Bounds on the occupation of orbital 5: two C–C σ bonds and one C–H σ bond of the molecule CC1(N)CC1 with its C2–N bond stretched to 3.60 Å

The molecule C₄H₉N (SMILES CC1(N)CC1, with its heavy atoms numbered from the left), with its C2–N bond stretched from 1.44 to 3.60 Å. Bond lengths in Å: C1–C2 1.51; C2–C4 1.50; C1–H6 1.09. We keep 6 electrons in 6 delocalized RHF/6-31G orbitals, named by their main parts, and freeze the other 34. Filled in the mean field: 1 = σ(C1–C2) + σ(C2–C4) + σ(C1–H6), 2 = σ(C2–C4) − σ(C1–H6), 3 = σ(C1–C2) − σ(C2–C4) − σ(C1–H6). Empty: 4 = σ*(C2–C4) − σ*(C1–C2), 5 = σ*(C2–C4) + σ*(C1–C2) + σ*(C1–H6), 6 = σ*(C2–C4) − σ*(C1–H6).
H = Σ h_pq E_pq + ½ Σ (pq|rs) (E_pq E_rs − δ_qr E_ps), where E_pq = a†_p↑ a_q↑ + a†_p↓ a_q↓. It is defined by these rounded integrals, in millihartree, with h_pq = h_qp and (pq|rs) = (qp|rs) = (rs|pq). Any others are small, and are set to zero.
h11 = −3076, h22 = −2614, h33 = −2582, h44 = −1871, h55 = −1992, h66 = −1728, h12 = 66, h13 = −141, h14 = −161, h15 = −85, h16 = 62, h23 = 18, h24 = −206, h25 = 53, h26 = −171, h34 = 58, h35 = 124, h36 = −60, h45 = 176, h46 = 10, h56 = −24
(11|11) = 566, (11|22) = 445, (11|33) = 451, (11|44) = 460, (11|55) = 515, (11|66) = 408, (22|22) = 465, (22|33) = 399, (22|44) = 445, (22|55) = 421, (22|66) = 391, (33|33) = 471, (33|44) = 369, (33|55) = 459, (33|66) = 465, (44|44) = 502, (44|55) = 427, (44|66) = 329, (55|55) = 542, (55|66) = 423, (66|66) = 536
(12|12) = 109, (13|13) = 74, (14|14) = 71, (15|15) = 69, (16|16) = 24, (23|23) = 113, (24|24) = 75, (25|25) = 47, (26|26) = 59, (34|34) = 39, (35|35) = 66, (36|36) = 88, (45|45) = 61, (46|46) = 54, (56|56) = 66
(11|12) = −13, (11|13) = 65, (11|14) = 60, (11|15) = 13, (11|16) = −21, (11|23) = −23, (11|24) = 65, (11|25) = −19, (11|26) = 52, (11|34) = −10, (11|35) = −47, (11|36) = 11, (11|45) = −58, (11|46) = 8, (11|56) = 14, (22|12) = 33, (22|13) = −19, (22|14) = 23, (22|15) = 7, (22|16) = −7, (22|23) = −24, (22|24) = 12, (22|25) = −8, (22|26) = 16, (22|34) = 14, (22|35) = −20, (22|36) = −3, (22|45) = 15, (22|46) = 30, (22|56) = 7, (33|12) = −62, (33|13) = 28, (33|14) = 7, (33|15) = 21, (33|16) = −7, (33|23) = 45, (33|24) = 41, (33|26) = 27, (33|34) = −31, (33|35) = −6, (33|36) = 17, (33|45) = −50, (33|46) = −42, (33|56) = −13, (44|12) = 77, (44|13) = 23, (44|14) = 48, (44|15) = −17, (44|16) = −10, (44|23) = −79, (44|25) = −14, (44|26) = 28, (44|34) = 20, (44|35) = −37, (44|36) = 20, (44|45) = 14, (44|46) = 57, (44|56) = 54, (55|12) = −37, (55|13) = 67, (55|14) = 32, (55|15) = 21, (55|16) = −26, (55|23) = −20, (55|24) = 59, (55|25) = −3, (55|26) = 60, (55|34) = −28, (55|35) = −55, (55|36) = 16, (55|45) = −57, (55|46) = −5, (55|56) = 24, (66|12) = −91, (66|13) = −20, (66|14) = −13, (66|15) = 44, (66|16) = 5, (66|23) = 104, (66|24) = 42, (66|25) = −7, (66|34) = −30, (66|35) = 34, (66|45) = −48, (66|46) = −70, (66|56) = −66
(12|13) = −8, (12|14) = 34, (12|15) = −39, (12|16) = 10, (12|23) = −86, (12|24) = −23, (12|25) = 14, (12|26) = −3, (12|34) = 27, (12|35) = −22, (12|36) = −4, (12|45) = 52, (12|46) = 60, (12|56) = 53, (13|14) = 18, (13|15) = −10, (13|16) = −10, (13|23) = −37, (13|24) = 20, (13|26) = 26, (13|34) = −17, (13|35) = −30, (13|36) = 17, (13|45) = −37, (13|46) = −3, (13|56) = 35, (14|15) = −32, (14|16) = 7, (14|23) = −21, (14|24) = 46, (14|25) = 27, (14|26) = 21, (14|35) = −42, (14|36) = −19, (14|45) = −4, (14|46) = 17, (14|56) = 21, (15|16) = −9, (15|23) = 29, (15|24) = 11, (15|25) = −31, (15|26) = 21, (15|34) = −28, (15|35) = 33, (15|36) = 35, (15|45) = −26, (15|46) = −20, (15|56) = −28, (16|23) = 7, (16|24) = 12, (16|25) = 20, (16|26) = −23, (16|35) = 13, (16|36) = −26, (16|45) = 9, (16|46) = −6, (16|56) = −4, (23|24) = 19, (23|25) = −7, (23|26) = −17, (23|34) = −16, (23|35) = 45, (23|36) = −7, (23|45) = −32, (23|46) = −61, (23|56) = −71, (24|25) = 25, (24|26) = 24, (24|34) = −26, (24|35) = −22, (24|36) = −22, (24|45) = −33, (24|46) = −17, (24|56) = −9, (25|26) = −7, (25|34) = −3, (25|35) = −23, (25|36) = −37, (25|45) = 15, (25|56) = 15, (26|34) = −28, (26|35) = −31, (26|36) = 46, (26|45) = −24, (26|56) = 23, (34|35) = −5, (34|36) = −29, (34|45) = 29, (34|46) = 27, (34|56) = −3, (35|36) = 10, (35|45) = −5, (35|46) = −27, (35|56) = −37, (36|45) = −24, (36|46) = −10, (36|56) = 20, (45|46) = 38, (45|56) = 14, (46|56) = 31

Let A = n5, which lies between 0 and 2. Its mean ⟨A⟩ in the state of the lowest singlet level is the occupation of orbital 5. Is it above or below 0.02? The exact low levels and their states were computed first, by diagonalization. No proof relies on them, but they were used to pose the problem, and help to choose where to start and which bounds to try or keep. A ket such as |22ud00⟩ is the normalized, spin-adapted configuration with those occupations n1, n2, …, where u and d are single electrons that raise and lower the running spin by ½ (Condon–Shortley phases, creators in orbital order). Numbers are shown rounded, so 0.00 need not be exactly zero, and bounds are rounded outwards. Any number whose inputs aren't all shown comes from unrounded values, and a list of the lowest or largest may stop within a tie.

Setting up
E₁ ≤ E₂ ≤ … are the levels of H on the 175 singlet configurations of 6 electrons.
Measure energies from ⟨222000|H|222000⟩ = 2h11 + 2h22 + 2h33 + (11|11) + (22|22) + (33|33) + 4(11|22) + 4(11|33) + 4(22|33) − 2(12|12) − 2(13|13) − 2(23|23) = −2·3076 − 2·2614 − 2·2582 + 566 + 465 + 471 + 4·445 + 4·451 + 4·399 − 2·109 − 2·74 − 2·113 = −10454. The mean field of |222000⟩, F_pq = h_pq + Σ_r n_r [(pq|rr) − ½(pr|rq)], has F11 = −901, F22 = −683, F33 = −598, F44 = 492, F55 = 616 and F66 = 629, with the rest at most 2 in size.
The lowest diagonal energies:
  |222000⟩ at 0
  ⟨22ud00|H|22ud00⟩ = F44 − F33 − (33|44) + 2(34|34) = 492 + 598 − 369 + 2·39 = 799
  ⟨2u2d00|H|2u2d00⟩ = F44 − F22 − (22|44) + 2(24|24) = 492 + 683 − 445 + 2·75 = 880
  ⟨22u0d0|H|22u0d0⟩ = F55 − F33 − (33|55) + 2(35|35) = 616 + 598 − 459 + 2·66 = 887

A lower bound on E₂
Bounds on E₂, E₃, E₄ and E₅ were sought with 179 choices of the squares to drop, and the one below was picked for a wide gap, favouring fewer states to follow. For any occupations ν, put ρ_pp = n_p − ν_p and, for p < q, ρ_pq = E_pq + E_qp. With a and b running over these pairs, H = c + Σ u_a ρ_a + W, where W = ½ Σ (a|b) ρ_a ρ_b and u_pq = h_pq + Σ_r [ν_r (pq|rr) − ½(pr|rq)]. Any part of W with a positive definite matrix is a sum of squares and can be dropped, as in Onsager's argument.
Take ν from |222000⟩, so that u_pq = F_pq + ½ Σ_r (ν_r − 1)(pr|rq):
  u11 = −901 + ½(566 + 109 + 74 − 71 − 69 − 24) = −608.5
  u22 = −683 + ½(109 + 465 + 113 − 75 − 47 − 59) = −430
  u33 = −598 + ½(74 + 113 + 471 − 39 − 66 − 88) = −365.5
  u44 = 492 + ½(71 + 75 + 39 − 502 − 61 − 54) = 276
  u55 = 616 + ½(69 + 47 + 66 − 61 − 542 − 66) = 372.5
  u66 = 629 + ½(24 + 59 + 88 − 54 − 66 − 536) = 386.5
  u12 = −5.5, u14 = 1, u15 = −8, u16 = −1.5, u23 = 9, u24 = 7.5, u25 = 6.5, u26 = 10.5, u34 = −1.5, u35 = −7.5, u45 = 2, u46 = 0.5, u56 = −3
There W has the mean ½ Σ (pq|pq)⟨ρ_pq²⟩ = 71 + 69 + 24 + 75 + 47 + 59 + 39 + 66 + 88 = 538, so c = −538. The rounded matrix (a|b) is positive definite, by an exact check, once 2.5 is added to each (pq|pq) with p < q. As ρ_pq² ≤ 4, this shows that W ≥ −½·2.5·4·15 = −75. That leaves the one-electron operator 2195 + Σ u_pq E_pq. Rotating the orbitals to diagonalize u turns its diagonal into −608.7, −431.4, −364.3, 276.0, 372.2 and 387.2. The lowest fillings in this sector:
  222000, one singlet: 2195 − 2·608.7 − 2·431.4 − 2·364.3 = −613.8
  221100, one singlet: −613.8 + 364.3 + 276.0 = 26.5
  212100, one singlet: −613.8 + 431.4 + 276.0 = 93.6
So E₁ ≥ −614 and E₂ ≥ 26.

A trial state for E₁
Let ψ be the normalized lowest state in a trial space of selected configurations, with the mean μ (an upper bound), the residual r = (H − μ)ψ and the variance σ² = |r|². Select |222000⟩. Then μ = 0.0 and σ² = 84400. If the first level is E and the second is at least β > μ, then ⟨(H − E)(H − β)⟩ ≥ 0 gives Temple's bound E ≥ μ − σ²/(β − μ), whose last term is the loss. With β = 26, E₁ ≥ 0.0 − 84400/26 = −3250. Adding a configuration f, with residual r and Δ = H_ff − μ, should lower μ by the second-order gain √(Δ²/4 + r²) − Δ/2 ≈ r²/Δ. Each addition cancels its share of σ², but brings new residuals.
Candidates to add:
  |220020⟩: r = 66, Δ = 1737, gain 2.5, share 5%
  |220002⟩: r = 88, Δ = 1777, gain 4.3, share 9%
  |2ud0ud⟩: r = 68, Δ = 1921, gain 2.4, share 5%
  |2ud002⟩: r = −65, Δ = 2022, gain 2.1, share 5%
  |202200⟩: r = 75, Δ = 1687, gain 3.3, share 7%
  |u2dud0⟩: r = 70, Δ = 1939.5, gain 2.5, share 6%
  |022200⟩: r = 71, Δ = 2156, gain 2.3, share 6%
  |022020⟩: r = 69, Δ = 2220, gain 2.1, share 6%
This step's goal is to make σ < 0.45(β − μ). Steps of up to six configurations were tried, but the best of each size falls short of that. Add all but |2ud002⟩ and |022200⟩, the best six of these for the window. Then μ = −17.7 and σ² = 55300. So E₁ ≥ −17.7 − 55300/43.7 = −1290. Choosing by gain gives μ = −17.8, σ² = 56000, E₁ ≥ −1300. Choosing by share gives μ = −17.2, σ² = 56200, E₁ ≥ −1320.
The largest |r| are 70 on |ud2200⟩, 70 on |2ud002⟩ and 65 on |022200⟩. Totals above each cut:
  above 50: seven configurations, gain 13, share 47%
  above 30: 23 configurations, gain 25, share 90%
  above 10: 36 configurations, gain 27, share 98%
  above 5: 46 configurations, gain 27, share 99.1%
This step's goal is to make σ < 0.45(β − μ). Of the cuts on |r| that were tried (50, 30, 20, 10 and 5), take the highest that meets the goal. Add all above 5, and then any whose new residuals are above it, which takes the trial space from seven to 73 configurations. Then μ = −46.79 and σ² = 270. So E₁ ≥ −46.79 − 269.6/72.8 = −50.50.

Bounds on ⟨A⟩, round 1
Here ψ = 0.99|222000⟩ − 0.05|220002⟩ − 0.05|202200⟩ − 0.04|u2dud0⟩ − 0.04|2ud0ud⟩ + 0.04|2ud002⟩ − 0.04|220020⟩ + …. In ψ, A has the mean a = 2·0.037² + 2·0.031² + 0.041² + 0.040² + … = 0.0158 and the spread ΔA = 0.157. If ψ makes the angle θ with the true state Ψ, then μ − E ≥ (β − E) sin²θ (Eckart), and with Temple's bound on E this gives tan θ ≤ σ/(β − μ). Here tan θ ≤ τ = 16.42/72.8 = 0.226. For an operator between 0 and 1, the arcsine of the root of its mean can differ between two states by at most their angle.
From A's range alone, ⟨A⟩ is within 2 sin²(0.089 ± 0.222), so in [0.000, 0.188].
Splitting Ψ along and across ψ gives ⟨A⟩ − a as a cross term of size at most ΔA sin 2θ, plus sin²θ times a mean of A − a.
From its spread, ⟨A⟩ is between 0.0158 − 0.157·0.429 − 0.0158·0.0484 and 0.0158 + 0.157·0.429 + 1.984·0.0484, so in [−0.053, 0.180].
If Ψ ∝ ψ + χ with χ ⊥ ψ, then |χ| ≤ τ and ⟨A⟩ − a = (2⟨χ|A|ψ⟩ + ⟨χ|A − a|χ⟩)/(1 + |χ|²), whose cross term the response φ makes second order. Solve (H − μ)φ = (A − a)ψ in the trial space, with φ ⊥ ψ, and let s = (A − a)ψ − (H − μ)φ be what's left outside. Then ⟨φ|H − E|Ψ⟩ = 0 gives ⟨χ|A|ψ⟩ = χ·s − (μ − E) χ·φ. Here φ = −0.000043|220020⟩ + 0.000028|u2d020⟩ − 0.000027|022020⟩ − 0.000025|202020⟩ + …, with |φ| = 0.0000851, leaves s = −0.0032|u22d00⟩ − 0.0027|000222⟩ − 0.0025|22u0d0⟩ + …, with |s| = 0.0103. The cross term is at most 2·0.2256·(0.01026 + 3.70·0.0000851) = 0.00477, and τ² = 0.0509. From the response, ⟨A⟩ is between 0.0158 − 0.00477 − 0.0158·0.0509 and 0.0158 + 0.00477 + 1.98·0.0509, so in [0.010, 0.122].
If H + λA ≥ L and E ≤ U, then λ⟨A⟩ ≥ L − U. As the lowest level of H + λA is about E + λ⟨A⟩ − κλ², bounds with a window w lose about w/|λ| + κ|λ|, which is least at λ² = w/κ. Second order suggests κ ≈ φ·Aψ + Σ s²/Δ = 0.000013. For a window of 3.7, that suggests |λ| ≈ 530 and an error of 0.014. Scan Temple's bound for H + λA over 17 values of |λ| from 0.5 to 1000, in the same trial space, with β moved by the least value of λA. For each sign, the rows have the best λ, perhaps a neighbour of it, and the one nearest the estimate:
  λ = 500: μ = −41.16, σ² = 212.6, β = 26, L = −44.33, so ⟨A⟩ ≥ (−44.33 + 46.79)/500 = 0.004
  λ = 1000: μ = −37.97, σ² = 190, β = 26, L = −40.95, so ⟨A⟩ ≥ (−40.95 + 46.79)/1000 = 0.005
  λ = −15: μ = −47.0, σ² = 273, β = −4, L = −53.4, so ⟨A⟩ ≤ (−46.79 + 53.4)/15 = 0.441
  λ = −20: μ = −47.1, σ² = 274, β = −14, L = −55.4, so ⟨A⟩ ≤ (−46.79 + 55.4)/20 = 0.431
  λ = −500: μ = −61.1, σ² = 519, β = −974, no bound
Together, ⟨A⟩ ≥ 0.01 from the response, and ⟨A⟩ ≤ 0.122 from the response.

Improving the trial state for E₁
The largest |r| are 4.6 on |u0du2d⟩, 4.3 on |0ud022⟩ and 4.3 on |002022⟩. Add all above 1, and then any whose new residuals are above it, which takes the trial space from 73 to 122 configurations. Then μ = −46.880 and σ² = 14.7. So E₁ ≥ −46.880 − 14.69/72.9 = −47.082.

Bounds on ⟨A⟩, round 2
In ψ, A has the mean a = 2·0.037² + 2·0.031² + 0.041² + 0.040² + … = 0.01594 and the spread ΔA = 0.157. Here tan θ ≤ τ = 3.833/72.9 = 0.0526.
From A's range alone, ⟨A⟩ is within 2 sin²(0.0894 ± 0.05255), so in [0.0027, 0.0401].
From its spread, ⟨A⟩ is between 0.0159 − 0.1575·0.105 − 0.0159·0.00276 and 0.0159 + 0.1575·0.105 + 1.98·0.00276, so in [−0.0007, 0.0380].
Here φ = −0.000044|220020⟩ + 0.000028|u2d020⟩ − 0.000027|022020⟩ − 0.000025|202020⟩ + …, with |φ| = 0.0000858, leaves s = −0.0027|22u00d⟩ − 0.0026|22u0d0⟩ − 0.0014|02u02d⟩ + …, with |s| = 0.00548. The cross term is at most 2·0.0526·(0.00548 + 0.202·0.0000858) = 0.000578, and τ² = 0.00277. From the response, ⟨A⟩ is between 0.01594 − 0.000578 − 0.0159·0.00277 and 0.01594 + 0.000578 + 1.98·0.00277, so in [0.0153, 0.0221].
Second order suggests κ ≈ φ·Aψ + Σ s²/Δ = 0.0000134. For a window of 0.20, that suggests |λ| ≈ 120 and an error of 0.0033. Scan Temple's bound for H + λA over 17 values of |λ| from 0.5 to 1000, in the same trial space, with β moved by the least value of λA. For each sign, the rows have the best λ, perhaps a neighbour of it, and the one nearest the estimate:
  λ = 100: μ = −45.4086, σ² = 13.87, β = 26, L = −45.603, so ⟨A⟩ ≥ (−45.603 + 46.88)/100 = 0.0127
  λ = 150: μ = −44.7537, σ² = 13.66, β = 26, L = −44.947, so ⟨A⟩ ≥ (−44.947 + 46.88)/150 = 0.0128
  λ = −15: μ = −47.122, σ² = 14.9, β = −4, L = −47.468, so ⟨A⟩ ≤ (−46.88 + 47.468)/15 = 0.0392
  λ = −20: μ = −47.204, σ² = 14.9, β = −14, L = −47.66, so ⟨A⟩ ≤ (−46.88 + 47.66)/20 = 0.0390
  λ = −150: μ = −49.6, σ² = 17.7, β = −274, no bound
Together, ⟨A⟩ ≥ 0.0153 from the response, and ⟨A⟩ ≤ 0.0221 from the response.

Improving the trial state for E₁
The largest |r| are 0.99 on |0u02d2⟩, 0.94 on |200u2d⟩ and 0.92 on |0u2udd⟩. Add all above 0.3, which takes the trial space from 122 to 156 configurations. Then μ = −46.8856 and σ² = 0.400. So E₁ ≥ −46.88556 − 0.4003/72.9 = −46.8911.

Bounds on ⟨A⟩, round 3
In ψ, A has the mean a = 2·0.037² + 2·0.031² + 0.041² + 0.040² + … = 0.01595 and the spread ΔA = 0.157. Here tan θ ≤ τ = 0.633/72.9 = 0.00868.
From A's range alone, ⟨A⟩ is within 2 sin²(0.0894 ± 0.00868), so in [0.0130, 0.0192].
From its spread, ⟨A⟩ is between 0.01595 − 0.157·0.0174 − 0.01595·0.0000754 and 0.01595 + 0.157·0.0174 + 1.98·0.0000754, so in [0.0132, 0.0189].
Here φ = −0.000044|220020⟩ + 0.000028|u2d020⟩ − 0.000027|022020⟩ − 0.000025|202020⟩ + …, with |φ| = 0.0000861, leaves s = 0.0012|02ud20⟩ + 0.0010|uudd02⟩ + 0.00080|udu0d2⟩ + …, with |s| = 0.00228. The cross term is at most 2·0.008681·(0.00228 + 0.00549·0.0000861) = 0.0000396, and τ² = 0.0000754. From the response, ⟨A⟩ is between 0.01595 − 0.0000396 − 0.01595·0.0000754 and 0.01595 + 0.0000396 + 1.98·0.0000754, so in [0.01590, 0.01614].
Together, ⟨A⟩ ≥ 0.0159 from the response, and ⟨A⟩ ≤ 0.01614 from the response. So ⟨A⟩ is below 0.02.

Result
So ⟨A⟩ lies in [0.0159, 0.01614]. Diagonalization gives ⟨A⟩ = 0.015948 and tan θ = 0.00021 (computed).